Where Temple's bound loses for ¹Σg⁺, ³Σu⁺ and ¹Σu⁺ in Li₂He⁶⁺ (line, R = 1.5 bohr)

Two electrons move in the continuum around fixed nuclei: Li(1), He and Li(2) lie on a line in that order, with spacing R, where R = 1.5. In atomic units Ĥ = h₁ + h₂ + 1/r₁₂, with h = −∇²/2 − 3/r_Li(1) − 2/r_He − 3/r_Li(2). Energies omit the nuclear repulsion, 2·6/1.5 + 9/3 = 11. The point group is D∞h, of whose rotations about the z axis only multiples of 45° are used to sort the states. In each of the sectors ¹Σg⁺ (totally symmetric), ³Σu⁺ (transforming like z) and ¹Σu⁺, the levels are E₀ ≤ E₁ ≤ …, with each multiplet counted once. How is a trial function's residual spread over kinetic energy, and what does weighting it gain?

Bounds are rounded outwards (lower ones and ρ down, upper ones up), and gaps and percentages come from the printed numbers. Gaps, w and w·m are rounded up, and shares of ‖r‖² down.

Certified lower bounds on the levels of h include −6.970 (1σg), −6.863 (1σu), −5.621 (2σg) and −3.173 (2σu). Their sums bound the levels of Ĥ, as the repulsion is positive. Bazley's projection, 1/r₁₂ ≥ (Q r₁₂ Q)⁻¹ with Q spanned by the pairs of 25 orbitals, restores part of it:

sector | some low configurations without repulsion | Bazley's E₀ ≥ | Bazley's E₁ ≥
¹Σg⁺ | (1σg)² −13.940, (1σu)² −13.726, 1σg 2σg −12.591 | −13.471 | −12.469
³Σu⁺ | 1σg 1σu −13.833, 1σu 2σg −12.484, 1σg 2σu −10.143 | −13.461 | −11.861
¹Σu⁺ | 1σg 1σu −13.833, 1σu 2σg −12.484, 1σg 2σu −10.143 | −12.489 | −11.594

For a normalized ψ of K symmetrized correlated Gaussians, λ = ⟨Ĥ⟩ is an upper bound and r = (Ĥ − λ)ψ is the residual. If λ < ρ ≤ E₁, then (Ĥ − E₀)(Ĥ − ρ) ≥ 0, which gives Temple's E₀ ≥ λ − ‖r‖²/(ρ − λ). Even with half its kinetic energy, h is certified to stay above −14. So with T the electrons' kinetic energy and any s > 0, Ĥ + c ≥ (T + s)/2 for c = 28 + s/2. Dividing the product by Ĥ + c discounts the residual's short wavelengths, and gives the weighted bound E₀ ≥ λ − μ(ρ + c)/(ρ − λ) for a certified μ ≥ 2⟨r|(T + s)⁻¹|r⟩. Both norms are rounded up far enough to cover the rounding of λ.

Both norms come from m(t) = ⟨r|exp(−tT)|r⟩, in which kinetic energies above about 1/t are damped: ‖r‖² = m(0), and μ must be at least 2∫exp(−st)m(t)dt over t > 0. That integrand is convex, so trapezoids overestimate it, and any μ ≥ Σ w·m will do. The weight w is exp(−st) times the lengths of the intervals beside t, with 2/s for the unbounded one. Each sector's first table has m for several bases, and that sum for the largest, all rounded up. Its second compares some smaller bases' gaps with their error, estimated by the height δ of their λ above the best one.

¹Σg⁺ has ρ = −12.469, s = 5 and c = 30.5:

t | m, K = 16 | m, K = 64 | m, K = 256 | w | w·m
0 | 9.53 | 1.60 | 0.315 | 2.00×10⁻⁷ | 6.30×10⁻⁸
2×10⁻⁷ | not computed | not computed | 0.0384 | 1.00×10⁻⁶ | 3.84×10⁻⁸
1×10⁻⁶ | not computed | not computed | 0.00801 | 4.80×10⁻⁶ | 3.85×10⁻⁸
5×10⁻⁶ | not computed | 0.246 | 0.00185 | 1.90×10⁻⁵ | 3.52×10⁻⁸
2×10⁻⁵ | not computed | 0.106 | 0.000746 | 9.50×10⁻⁵ | 7.09×10⁻⁸
0.0001 | 2.25 | 0.0311 | 0.000278 | 0.000480 | 1.34×10⁻⁷
0.0005 | 0.806 | 0.00822 | 9.50×10⁻⁵ | 0.00190 | 1.81×10⁻⁷
0.002 | 0.284 | 0.00257 | 3.36×10⁻⁵ | 0.00941 | 3.17×10⁻⁷
0.01 | 0.0622 | 0.000609 | 7.38×10⁻⁶ | 0.0457 | 3.38×10⁻⁷
0.05 | 0.0112 | 0.000105 | 8.56×10⁻⁷ | 0.148 | 1.27×10⁻⁷
0.2 | 0.00189 | 1.31×10⁻⁵ | 7.70×10⁻⁸ | 0.203 | 1.57×10⁻⁸

The sum is at most 1.36×10⁻⁶. With μ = 1.36×10⁻⁶ and λ = −13.4663207 the gap is 1.36×10⁻⁶·18.031/0.9973207 ≤ 0.0000246, against Temple's 0.315/0.9973207 ≤ 0.316. So E₀ ∈ [−13.4663453, −13.4663207].

K | λ | δ | ‖r‖² | μ | Temple gap/δ | weighted gap/δ
1 | −12.542 | 0.924 | 48.9 | 1.52 | 725 | 406
2 | −13.205 | 0.261 | 43.1 | 0.453 | 224 | 43
4 | −13.364 | 0.102 | 29.2 | 0.141 | 320 | 28
8 | −13.443 | 0.0233 | 18.5 | 0.0441 | 815 | 35
16 | −13.4614 | 0.00492 | 9.53 | 0.0112 | 1952 | 41

³Σu⁺ has ρ = −11.861, s = 5 and c = 30.5:

t | m, K = 8 | m, K = 32 | m, K = 128 | w | w·m
0 | 14.3 | 3.74 | 0.443 | 1.00×10⁻⁶ | 4.43×10⁻⁷
1×10⁻⁶ | not computed | not computed | 0.0277 | 5.00×10⁻⁶ | 1.39×10⁻⁷
5×10⁻⁶ | not computed | not computed | 0.00902 | 1.90×10⁻⁵ | 1.72×10⁻⁷
2×10⁻⁵ | not computed | 0.571 | 0.00331 | 9.50×10⁻⁵ | 3.15×10⁻⁷
0.0001 | 5.36 | 0.158 | 0.000879 | 0.000480 | 4.22×10⁻⁷
0.0005 | 2.08 | 0.0492 | 0.000220 | 0.00190 | 4.18×10⁻⁷
0.002 | 0.913 | 0.0146 | 6.93×10⁻⁵ | 0.00941 | 6.53×10⁻⁷
0.01 | 0.280 | 0.00351 | 1.66×10⁻⁵ | 0.0457 | 7.59×10⁻⁷
0.05 | 0.0514 | 0.000659 | 2.45×10⁻⁶ | 0.148 | 3.63×10⁻⁷
0.2 | 0.00692 | 7.36×10⁻⁵ | 2.54×10⁻⁷ | 0.203 | 5.16×10⁻⁸

The sum is at most 3.74×10⁻⁶. With μ = 3.74×10⁻⁶ and λ = −13.4571586 the gap is 3.74×10⁻⁶·18.639/1.5961586 ≤ 0.0000437, against Temple's 0.443/1.5961586 ≤ 0.278. So E₀ ∈ [−13.4572023, −13.4571586].

K | λ | δ | ‖r‖² | μ | Temple gap/δ | weighted gap/δ
2 | −13.205 | 0.252 | 43.1 | 0.453 | 127 | 25
4 | −13.364 | 0.0932 | 29.2 | 0.139 | 208 | 18
8 | −13.436 | 0.0212 | 14.3 | 0.0384 | 428 | 21
16 | −13.4546 | 0.00256 | 7.85 | 0.00612 | 1924 | 28
32 | −13.45688 | 0.000279 | 3.74 | 0.000711 | 8400 | 30

¹Σu⁺ has ρ = −11.594, s = 5 and c = 30.5:

t | m, K = 16 | m, K = 64 | m, K = 256 | w | w·m
0 | 10.4 | 1.92 | 0.315 | 1.00×10⁻⁶ | 3.15×10⁻⁷
1×10⁻⁶ | not computed | not computed | 0.0134 | 5.00×10⁻⁶ | 6.70×10⁻⁸
5×10⁻⁶ | not computed | not computed | 0.00379 | 1.90×10⁻⁵ | 7.21×10⁻⁸
2×10⁻⁵ | not computed | 0.215 | 0.00138 | 9.50×10⁻⁵ | 1.32×10⁻⁷
0.0001 | 4.20 | 0.0771 | 0.000489 | 0.000480 | 2.35×10⁻⁷
0.0005 | 1.80 | 0.0270 | 0.000186 | 0.00190 | 3.54×10⁻⁷
0.002 | 0.642 | 0.00988 | 7.20×10⁻⁵ | 0.00941 | 6.78×10⁻⁷
0.01 | 0.149 | 0.00226 | 1.75×10⁻⁵ | 0.0457 | 8.00×10⁻⁷
0.05 | 0.0299 | 0.000316 | 1.97×10⁻⁶ | 0.148 | 2.92×10⁻⁷
0.2 | 0.00460 | 3.03×10⁻⁵ | 1.57×10⁻⁷ | 0.203 | 3.19×10⁻⁸

The sum is at most 2.98×10⁻⁶. With μ = 2.98×10⁻⁶ and λ = −12.4003827 the gap is 2.98×10⁻⁶·18.906/0.8063827 ≤ 0.0000699, against Temple's 0.315/0.8063827 ≤ 0.391. So E₀ ∈ [−12.4004526, −12.4003827].

K | λ | δ | ‖r‖² | μ | Temple gap/δ | weighted gap/δ
4 | −12.174 | 0.226 | 27.4 | 0.380 | 209 | 55
8 | −12.342 | 0.0584 | 20.0 | 0.120 | 458 | 52
16 | −12.388 | 0.0124 | 10.4 | 0.0248 | 1056 | 48
32 | −12.3988 | 0.00158 | 5.10 | 0.00380 | 4011 | 56
64 | −12.40022 | 0.000163 | 1.92 | 0.000397 | 14610 | 57

At most 2.72 m(t) of ‖r‖² can lie at kinetic energies T < 1/t, so the rest lies higher. That share is shown for the largest basis, using a lower bound on its ‖r‖². The table also gives the factors by which the error and the two norms fall as K grows, and the enclosure's width relative to the ionization energy (the ion's ground energy, from a separate trial function, less this level's upper bound: −6.968 + 13.466 = 6.498 for ¹Σg⁺, −6.968 + 13.457 = 6.489 for ³Σu⁺, −6.968 + 12.400 = 5.432 for ¹Σu⁺).

sector | share of ‖r‖² | K | δ falls by | μ by | ‖r‖² by | width | seconds for the largest basis
¹Σg⁺ | 1 − 2.72·0.00801/0.314 ≥ 93% at T > 1000000 | 4 → 16 | 21 | 13 | 3.1 | 0.00038% | 79
³Σu⁺ | 1 − 2.72·0.0277/0.442 ≥ 82% at T > 1000000 | 8 → 32 | 76 | 54 | 3.8 | 0.00067% | 22
¹Σu⁺ | 1 − 2.72·0.0134/0.314 ≥ 88% at T > 1000000 | 16 → 64 | 76 | 62 | 5.4 | 0.0013% | 80